Local energies of the spin-(½, 1) Ising bond-alternating chain with a field along x

Each cell n ∈ ℤ has spins aₙ and bₙ of lengths ½ and 1 (ħ = 1), and

H = Σₙ [−aᶻₙbᶻₙ − 0.75 bᶻₙaᶻₙ₊₁ − 0.5 (aˣₙ + bˣₙ)].

Bound the ground-state energy per cell, e, by Barta's inequality with Jastrow functions.

Bounds are rounded outwards (lower ones down, upper ones and ⟨H⟩ up), but a fraction's decimal after ≈ is rounded to the nearest. Gaps come from the printed bounds.

No off-diagonal element in the z basis is positive. The ground state is then nonnegative, so for any ψ > 0, e is an average of the local energy Hψ/ψ per cell over configurations, and at least its minimum. For spins of length s and z component m, put ψ = φ Π √binomial(2s, s + m). A step from m to m ± 1 then contributes s ∓ m in place of a square root. A pattern lists the sites in the order a₁, b₁, a₂, … and repeats. In patterns, +, 0 and − are m = 1, 0 and −1.

For φ = 1 the local energy is −1.625 on ↑+, −0.75 on ↑0, 0.125 on ↑−, −1.1875 on ↑+↑0 and −0.875 on ↑+↓−, and a search of all patterns finds nothing lower than −1.625.

For φ = Πₙ u^((bᶻₙ)²), lowering aᶻₙ multiplies φ by 1; lowering bᶻₙ, by u^(−2bᶻₙ + 1) (with the values before the move).

pattern | local energy | at u = 11/5
↑+ | −1.125 − 0.5u⁻¹ | −1.3523
↑0 | −0.25 − 0.5u | −1.3500
↑− | 0.625 − 0.5u⁻¹ | 0.3977
↑+↑0 | −0.6875 − 0.25(u⁻¹ + u) | −1.3511

Each piece of the local energy depends on at most two consecutive spins, so a configuration is a path through overlapping words, and the lowest is a cycle. The table shows a few, including the lowest from a search of them all, the pattern ↑+, so e ≥ −119/88 ≈ −1.3523.

For φ = Πₙ u^(2 (aᶻₙbᶻₙ + bᶻₙaᶻₙ₊₁)) v^((bᶻₙ)²), lowering aᶻₙ multiplies φ by u^(−2bᶻₙ₋₁ − 2bᶻₙ); lowering bᶻₙ, by u^(−2aᶻₙ − 2aᶻₙ₊₁) v^(−2bᶻₙ + 1).

pattern | local energy | at u = 10/7, v = 4/3
↑+ | −0.875 − 0.25u⁻⁴ − 0.5u⁻²v⁻¹ | −1.1188
↑0 | −0.25 − 0.25(u⁻²v + u²v) | −1.0936
↑− | 0.875 − 0.5u²v⁻¹ − 0.25u⁴ | −0.9315
↑+↑0 | −0.4375 − 0.25(u⁻²v⁻¹ + u⁻²) − 0.125(u⁻²v + u²v) | −1.0737

With words of three spins, the search finds no cycle below the pattern ↑+, so e ≥ −1.1188.

For φ = Πₙ u^(2 (aᶻₙbᶻₙ + bᶻₙaᶻₙ₊₁)) v^(2 aᶻₙaᶻₙ₊₁) w^((bᶻₙ)²) t^(bᶻₙbᶻₙ₊₁), lowering aᶻₙ multiplies φ by u^(−2bᶻₙ₋₁ − 2bᶻₙ) v^(−2aᶻₙ₋₁ − 2aᶻₙ₊₁); lowering bᶻₙ, by u^(−2aᶻₙ − 2aᶻₙ₊₁) w^(−2bᶻₙ + 1) t^(−bᶻₙ₋₁ − bᶻₙ₊₁).

pattern | local energy | at u = 7/5, v = 6/5, w = 5/4, t = 9/8
↑+ | −0.875 − 0.25u⁻⁴v⁻² − 0.5u⁻²w⁻¹t⁻² | −1.0814
↑0 | −0.25(u⁻²w + v⁻² + u²w) | −0.9455
↑− | 0.875 − 0.5u²w⁻¹t⁻² − 0.25u⁴v⁻² | −0.4114
↑+↑0 | −0.4375 − 0.25(u⁻²v⁻² + u⁻²w⁻¹) − 0.125(u⁻²wt⁻² + u²wt²) | −1.0787
↑+↓+↑0 | −(1/6)u⁻² − (1/12)(u⁻²wt⁻² + u²wt² + u⁴v²) − (1/3)w⁻¹t⁻¹ | −1.0835

With words of five spins, the search finds no cycle below the pattern ↑+↓+↑0, so e ≥ −1.0835.

A matrix-product state of bond dimension 16 gives e ≤ −1.0518. Each row below optimizes one factor for every product of z components of its type and of even degree. Distances count places in the order above. The factors printed above were simplified, so a row of the same type can do better. A gap is the distance to −1.0518 as a fraction of |e| ≈ 1.0518.

products | factors | e ≥ | gap | some lowest patterns | ⟨H⟩ in ψ | time
one site | 1 | −1.352 | 29% | ↑+, ↓0 | −0.626 | 0.01 s
pairs, distance ≤ 1 | 3 | −1.107 | 5.2% | ↑+, ↓+, ↓0 | −0.974 | 0.01 s
pairs, distance ≤ 2 | 5 | −1.081 | 2.8% | ↑+, ↑+↑0, ↑+↓+↑0 | −1.000 | 0.01 s
pairs, distance ≤ 3 | 7 | −1.079 | 2.6% | ↑+, ↑+↑0, ↑+↓− | −1.003 | 0.04 s
pairs, distance ≤ 4 | 9 | −1.075 | 2.2% | ↑+, ↑+↑0, ↑−↓− | −1.007 | 0.2 s
pairs, distance ≤ 5 | 11 | −1.075 | 2.2% | ↑+, ↑+↑+↑0, ↑+↑+↓+ | not computed | 0.5 s
degree ≤ 4, distance ≤ 2 | 9 | −1.065 | 1.3% | ↑+, ↑0, ↓− | −1.013 | 0.06 s
degree ≤ 4, distance ≤ 3 | 19 | −1.0595 | 0.73% | ↑+, ↑0, ↓+ | −1.027 | 0.3 s

So local energies and that state give −1.0595 ≤ e ≤ −1.0518. The lower bound comes from the optimized factors of the row “degree ≤ 4, distance ≤ 3”, by a separate certificate that is not printed. For comparison, locally translation-invariant density matrices on five spins give e ≥ −1.0544 (0.2 s), a gap of 0.0026, which is 3.0 times narrower than the 0.0077 of local energies. Altogether, with those density matrices, −1.0544 ≤ e ≤ −1.0518.